Anticommuting sets for the transverse-field Ising model on an infinite decorated chain of three sites per cell

Each site has a spin ½ with Pauli matrices X, Y, Z, and a string is a product of these. H is the sum of h over all shifts of the site numbers by multiples of 3. Enclose the ground-state energy per cell, e₀, for
  (a) h = −3Z₁Z₂ − Z₁Z₃ − Z₁Z₄ − 3Z₂Z₄ − Z₂Z₆ − 3Z₃Z₅ − 5X₁ − 3X₂ − 3X₃
  (b) h = Z₁Z₂ + Z₁Z₃ + 2Z₁Z₄ + 2Z₂Z₄ + 4Z₂Z₆ + Z₃Z₅ − 5X₁ − 3X₂ − 5X₃
  (c) h = Z₁Z₂ + Z₁Z₃ + Z₁Z₄ + Z₂Z₄ + Z₂Z₆ + Z₃Z₅ − 5X₁ − 5X₂ − 5X₃

Bounds are rounded outwards (lower ones down, upper ones up). Percentages come from the rounded numbers as printed.

(a) Giving each term its own lowest eigenvalue, e₀ ≥ −23. After averaging the state over shifts, a string and its shifts have the same mean. These terms anticommute:
  Z₁Z₂ with X₁, X₂
  Z₁Z₃ with X₁, X₃
  Z₁Z₄ with X₁, X₄
  Z₂Z₄ with X₂, X₄
  Z₂Z₆ with X₂, X₆
  Z₃Z₅ with X₃, X₅
A sum Σ aP of mutually anticommuting strings squares to Σ a², so it is at least −√(Σ a²). Splitting the terms into such groups,
  −5X₁ − 3Z₁Z₂ ≥ −√(25 + 9) = −√34
  −3X₂ − 3Z₂Z₄ ≥ −√(9 + 9) = −3√2
  −3X₃ − 3Z₃Z₅ ≥ −√(9 + 9) = −3√2
  −Z₁Z₃ − Z₁Z₄ − Z₂Z₆ ≥ −3 (term by term)
and e₀ ≥ −3 − 6√2 − √34 ≥ −17.3163.

Putting a = ⟨P⟩ gives Σ⟨P⟩² ≤ 1 on any such set. These inequalities can be added with weights, even where the sets overlap. The weighted sets
  6 × {Z₁Z₂, X₁}
  2 × {Z₁Z₃, X₁}
  2 × {Z₁Z₄, X₁}
  5 × {Z₂Z₄, X₂}
  1 × {Z₂Z₄, X₄}
  6 × {Z₃Z₅, X₃}
  1 × {Z₂Z₆, X₂}
  1 × {Z₂Z₆, X₆}
add up to 6⟨Z₁Z₂⟩² + 2⟨Z₁Z₃⟩² + 2⟨Z₁Z₄⟩² + 6⟨Z₂Z₄⟩² + 2⟨Z₂Z₆⟩² + 6⟨Z₃Z₅⟩² + 11⟨X₁⟩² + 6⟨X₂⟩² + 7⟨X₃⟩² ≤ 24. By Cauchy–Schwarz, with each squared coupling divided by its coefficient in that sum,
  ⟨h⟩² ≤ 24·(9/6 + 1/2 + 1/2 + 9/6 + 1/2 + 9/6 + 25/11 + 9/6 + 9/7) = 20436/77,
so e₀ ≥ −16.2912.

For an upper bound, take these blocks side by side (unnormalized, with Z = 1 on ↑), repeated every three sites:
  4|↑⟩ + |↓⟩ on site 1, with ⟨X₁⟩ = 8/17, ⟨Z₁⟩ = 15/17
  6|↑⟩ + |↓⟩ on site 2, with ⟨X₂⟩ = 12/37, ⟨Z₂⟩ = 35/37
  3|↑⟩ + |↓⟩ on site 3, with ⟨X₃⟩ = 3/5, ⟨Z₃⟩ = 4/5
A term's mean is the product of its parts' means in the blocks. This gives ⟨h⟩ = −3·(15/17)·(35/37) − (15/17)·(4/5) − (15/17)·(15/17) − 3·(35/37)·(15/17) − (35/37)·(4/5) − 3·(4/5)·(35/37) − 5·(8/17) − 3·(12/37) − 3·(3/5) ≤ −14.6453.

Hence −16.2912 ≤ e₀ ≤ −14.6453, a gap of 11% of the trial energy's depth below the spectrum's mean (at 0). A ring of 12 sites gives −14.733 (uncertified).

(b) Term by term, e₀ ≥ −24. Grouping the terms,
  −5X₁ + 2Z₁Z₄ ≥ −√(25 + 4) = −√29
  −3X₂ + 2Z₂Z₄ ≥ −√(9 + 4) = −√13
  −5X₆ + 4Z₂Z₆ ≥ −√(25 + 16) = −√41
  Z₁Z₂ + Z₁Z₃ + Z₃Z₅ ≥ −3 (term by term)
and e₀ ≥ −3 − √13 − √29 − √41 ≥ −18.3939.

The weighted sets
  1 × {Z₁Z₂, X₁}
  1 × {Z₁Z₃, X₁}
  2 × {Z₁Z₄, X₁}
  2 × {Z₂Z₄, X₂}
  1 × {Z₃Z₅, X₃}
  1 × {Z₂Z₆, X₂}
  3 × {Z₂Z₆, X₆}
add up to ⟨Z₁Z₂⟩² + ⟨Z₁Z₃⟩² + 2⟨Z₁Z₄⟩² + 2⟨Z₂Z₄⟩² + 4⟨Z₂Z₆⟩² + ⟨Z₃Z₅⟩² + 4⟨X₁⟩² + 3⟨X₂⟩² + 4⟨X₃⟩² ≤ 11. By Cauchy–Schwarz,
  ⟨h⟩² ≤ 11·(1 + 1 + 4/2 + 4/2 + 16/4 + 1 + 25/4 + 9/3 + 25/4) = 583/2,
so e₀ ≥ −√1166/2 ≥ −17.0734.

For an upper bound, take the state, repeated every three sites:
  3|↑↑↑⟩ + 6|↑↑↓⟩ + 4|↑↓↑⟩ + 7|↑↓↓⟩ + 6|↓↑↑⟩ + 4|↓↑↓⟩ + 5|↓↓↑⟩ + 3|↓↓↓⟩ on sites 2, 4 and 6, with ⟨X₂⟩ = 83/98, ⟨Z₂⟩ = 6/49, ⟨X₄⟩ = 48/49, ⟨Z₄⟩ = −1/98, ⟨X₆⟩ = 85/98, ⟨Z₆⟩ = −6/49, ⟨Z₂Z₄⟩ = −19/98, ⟨Z₂Z₆⟩ = −24/49, ⟨Z₄Z₆⟩ = 5/98
This gives ⟨h⟩ = (−1/98)·(6/49) + 5/98 + 2·(−1/98)·(−1/98) + 2·(−19/98) + 4·(−24/49) + (−6/49)·(6/49) − 5·(48/49) − 3·(83/98) − 5·(85/98) = −4832/343 ≤ −14.0874.

Hence −17.0734 ≤ e₀ ≤ −14.0874, a gap of 21% of the trial energy's depth below the spectrum's mean (at 0). A ring of 12 sites gives −14.445.

(c) Term by term, e₀ ≥ −21. Grouping the terms,
  −5X₁ + Z₁Z₂ ≥ −√(25 + 1) = −√26
  −5X₂ + Z₂Z₄ ≥ −√(25 + 1) = −√26
  −5X₃ + Z₁Z₃ ≥ −√(25 + 1) = −√26
  Z₁Z₄ + Z₃Z₅ + Z₂Z₆ ≥ −3 (term by term)
and e₀ ≥ −3 − 3√26 ≥ −18.2971.

The weighted sets
  1 × {Z₁Z₂, X₁}
  1 × {Z₁Z₃, X₃}
  1 × {Z₁Z₄, X₁}
  1 × {Z₂Z₄, X₂}
  1 × {Z₃Z₅, X₃}
  1 × {Z₂Z₆, X₂}
add up to ⟨Z₁Z₂⟩² + ⟨Z₁Z₃⟩² + ⟨Z₁Z₄⟩² + ⟨Z₂Z₄⟩² + ⟨Z₂Z₆⟩² + ⟨Z₃Z₅⟩² + 2⟨X₁⟩² + 2⟨X₂⟩² + 2⟨X₃⟩² ≤ 6. By Cauchy–Schwarz,
  ⟨h⟩² ≤ 6·(1 + 1 + 1 + 1 + 1 + 1 + 25/2 + 25/2 + 25/2) = 261,
so e₀ ≥ −3√29 ≥ −16.1555.

For an upper bound, take the state, repeated every three sites:
  4|↑↑↑⟩ + 5|↑↑↓⟩ + 5|↑↓↑⟩ + 5|↑↓↓⟩ + 5|↓↑↑⟩ + 5|↓↑↓⟩ + 5|↓↓↑⟩ + 4|↓↓↓⟩ on sites 2, 4 and 6, with ⟨X₂⟩ = ⟨X₄⟩ = ⟨X₆⟩ = 90/91, ⟨Z₂⟩ = ⟨Z₄⟩ = ⟨Z₆⟩ = 0, ⟨Z₂Z₄⟩ = ⟨Z₂Z₆⟩ = ⟨Z₄Z₆⟩ = −9/91
This gives ⟨h⟩ = −9/91 − 9/91 − 9/91 − 5·(90/91) − 5·(90/91) − 5·(90/91) = −1377/91 ≤ −15.1318.

Hence −16.1555 ≤ e₀ ≤ −15.1318, a gap of 6.8% of the trial energy's depth below the spectrum's mean (at 0). A ring of 12 sites gives −15.278.